Moment hierarchy for the spin-1/2 Heisenberg model on a 1/3-depleted triangular lattice, J = (1, 1, 1, 1)

Spins 1/2 sit on an infinite triangular lattice with 1/3 of its sites removed. Its 2D cell has eight sites (A, B1 to B3, C1 to C3, D), and D(−1,0) is D shifted by (−1,0) cells. Each cell's 15 bonds form four symmetry classes:
class 1, J₁ = 1: A–B1, A–B2, A–B3 (making three-arm stars)
class 2, J₂ = 1: B1–C1, B1–C3, B2–C2, B2–C3, B3–C1, B3–C2 (making hexagons)
class 3, J₃ = 1: A–C1, A–C2, A–C3 (making three-arm stars)
class 4, J₄ = 1: B1–D(−1,0), B2–D(0,−1), B3–D (making three-arm stars)
H = Σ J Sᵢ·Sⱼ counts each bond once, with ħ = 1. Bound the ground-state energy per site, e.

Bounds and proved ranges are rounded outwards (lower ends down, upper ends up). Gaps and percentages come from the printed numbers.

Let c₁, c₂, c₃, c₄ be the means of ⟨S·S⟩ over each class. Then e = 0.375 c₁ + 0.75 c₂ + 0.375 c₃ + 0.375 c₄. Adding angular momenta shows 3c₄ ≥ −5/4 on a three-arm star (D, B3, B1(1,0), B2(0,1)), 2c₂ + c₄ ≥ −5/4 on a three-arm star (B1, C1, C3, D(−1,0)) and c₁ + c₂ + c₃ ≥ −3/4 on a triangle (A, B3, C1). Multiplying by 0.0625, 0.1875 and 0.375 and summing gives e ≥ −0.5938.

Any state bounds e from above. These repeat a unit along the given cell vectors, perhaps with commuting or disjoint gates on top, so that interval arithmetic can evaluate them on the infinite lattice.
optimized unit | repeated by | e ≤
eight unentangled spins | (1,0) (0,1) | −0.3046
eight spins with 15 commuting gates exp(−iθSᶻSᶻ), one a bond, in local axes | (1,0) (0,1) | −0.4438
one 16-site cluster | (1,0) (1,−2) | −0.4677
one 16-site cluster joined by two 4-site gates | (1,0) (1,−2) | −0.4864

The matrix ⟨P†Q⟩ over any list of operators is positive semidefinite in every state. A ground state averaged over symmetries keeps its energy, so entries can be equated under translations and 6 point operations, and many vanish or coincide by spin symmetries and time reversal. Optimizing over the remaining entries, or moments, is a semidefinite program, whose dual certificate is verified in interval arithmetic. Lists are centred on A, B1, C1 and D, with 1 included, and reach is the sum of an operator's sites' distances from the centre, in bonds. For example, with A, B1, C1 as sites 0 to 2, the matrix's real part, summed over components, includes
P \ Q | S₀ | S₁ | S₂ | iS₀×S₁ | iS₀×S₂
S₀ | 3/4 | c₁ | c₃ | −c₁ | −c₃
S₁ | c₁ | 3/4 | c₂ | c₁ | 0
S₂ | c₃ | c₂ | 3/4 | 0 | c₃
iS₀×S₁ | −c₁ | c₁ | 0 | 3/8 − (1/2)c₁ | (1/2)c₂
iS₀×S₂ | −c₃ | 0 | c₃ | (1/2)c₂ | 3/8 − (1/2)c₃

rung | operators added (how many at each centre) | moments | e ≥ | relative gap to −0.4864 | uncertified c₁, c₂, c₃, c₄ | seconds
1 | Sᵢ to reach 1 (7+5+4+4) | 10 | −0.9141 | 88% | −0.187, −0.656, −0.188, −0.750 | <0.1
2 | Sᵢ to reach 4 (34+28+28+28) | 85 | −0.9141 | 88% | −0.187, −0.656, −0.188, −0.750 | <0.1
3 | Sᵢ·Sⱼ on bonds to reach 6 (21+27+19+39) | 202 | −0.6331 | 30% | −0.054, −0.510, −0.090, −0.524 | 0.1
4 | Sᵢ×Sⱼ on bonds to reach 6 (21+27+19+39) | 434 | −0.5355 | 10% | −0.024, −0.362, −0.297, −0.382 | 0.3
5 | rank-2 SᵢSⱼ on bonds to reach 6 (21+27+19+39) | 434 | −0.5347 | 9.9% | −0.018, −0.358, −0.303, −0.388 | 0.4
6 | products of spins two steps apart to reach 3 (54+39+36+36) | 846 | −0.5219 | 7.3% | 0.035, −0.355, −0.331, −0.386 | 0.8
7 | three-spin products to reach 3 (96+56+44+48) | 1347 | −0.5095 | 4.7% | 0.095, −0.352, −0.371, −0.378 | 2
8 | Sᵢ·Sⱼ on bonds to reach 10 (93+69+79+57); Sᵢ×Sⱼ on bonds to reach 11 (105+97+97+93); rank-2 SᵢSⱼ on bonds to reach 10 (93+69+79+57); products of spins two steps apart to reach 5 (72+81+66+108); three-spin products to reach 5 (120+104+104+84) | 4486 | −0.5057 | 4.0% | 0.084, −0.346, −0.368, −0.373 | 53
Rank 2 is the symmetric traceless part of the tensor product, and pairs two steps apart get all three products. Three-spin products live on connected triples, as Sᵢ(Sⱼ·Sₖ) and Sᵢ·(Sⱼ×Sₖ). The levels of a two-arm star require 2c₂ ≥ −1, but rungs 1, 2 and 3 have −1.312, −1.312 and −1.020. Rung 4 has −0.724.

Starting from rung 7's −0.5095, each group of operators is either dropped or extended by one shell, and the extensions' gains were used to choose rung 8:
operators | e ≥ if dropped | next reach (how many) | moments | e ≥ if extended
Sᵢ | −0.5120 | 5 (52+44+46+40) | 1673 | −0.5095
Sᵢ·Sⱼ on bonds | −0.5097 | 7 (39+41+33+45) | 1477 | −0.5093
Sᵢ×Sⱼ on bonds | −0.5125 | 7 (39+41+33+45) | 1607 | −0.5077
rank-2 SᵢSⱼ on bonds | −0.5095 | 7 (39+41+33+45) | 1737 | −0.5095
products of spins two steps apart | −0.5106 | 4 (72+75+60+72) | 1739 | −0.5091
three-spin products | −0.5219 | 4 (120+80+76+48) | 1643 | −0.5089
Dropping three-spin products costs most, 0.0124 or 54% of that rung's gap. Of the extensions that were run, that of Sᵢ×Sⱼ on bonds gains most, 0.0018 or 7.8% of that rung's gap. Adding Sᵢ·Sⱼ on bonds gained 0.281 at first, but only 0.0002 of that is lost by dropping them now.

Rung 8 raises the −0.5938 worked out above to −0.5057, with a separate certificate that isn't printed. So −0.5057 ≤ e ≤ −0.4864, which is 0.1818 to 0.2011 below the unentangled state's −0.3046. Diagonalizing 16 sites with periods (1,0) (1,−2) gives an uncertified −0.5089, which the lower bound rules out for the infinite lattice. Minimizing and maximizing a mean under rung 7 and e ≤ −0.4864 bounds it too.
symmetry-averaged mean | rung 8, uncertified | best trial state | proved range
c₁ | 0.084 | 0.094 | −0.210 to 0.234
c₂ | −0.346 | −0.335 | −0.410 to −0.260
c₃ | −0.368 | −0.378 | not run
c₄ | −0.373 | −0.343 | −0.414 to −0.274
S·S on A–D (2 steps) | −0.005 | not run | −0.241 to 0.183
S·S on A–B1(1,0) (3 steps) | 0.011 | not run | −0.227 to 0.224
S·S on A–C1(0,−1) (4 steps) | −0.009 | not run | ≥ −0.330
S·S on A–A(1,0) (4 steps) | 0.007 | not run | not run

At other values of the spin S, rung 7 and a state with commuting gates, its repeating unit and angles chosen afresh for each row, give these bounds, beside the rung's uncertified means, all divided by S²:
S | e/S² ≥ | e/S² ≤ | relative gap | c₁ | c₂ | c₃ | c₄ | S·S on A–D
1 | −1.6198 | −1.4810 | 9.4% | −0.11 | −1.12 | −0.74 | −1.23 | 0.10
3/2 | −1.4785 | −1.3909 | 6.3% | −0.17 | −1.03 | −0.57 | −1.14 | 0.14
2 | −1.4105 | −1.3469 | 4.7% | −0.20 | −0.99 | −0.49 | −1.10 | 0.16
5/2 | −1.3706 | −1.3207 | 3.8% | −0.21 | −0.96 | −0.44 | −1.08 | 0.18
3 | −1.3444 | −1.3035 | 3.1% | −0.22 | −0.95 | −0.41 | −1.07 | 0.19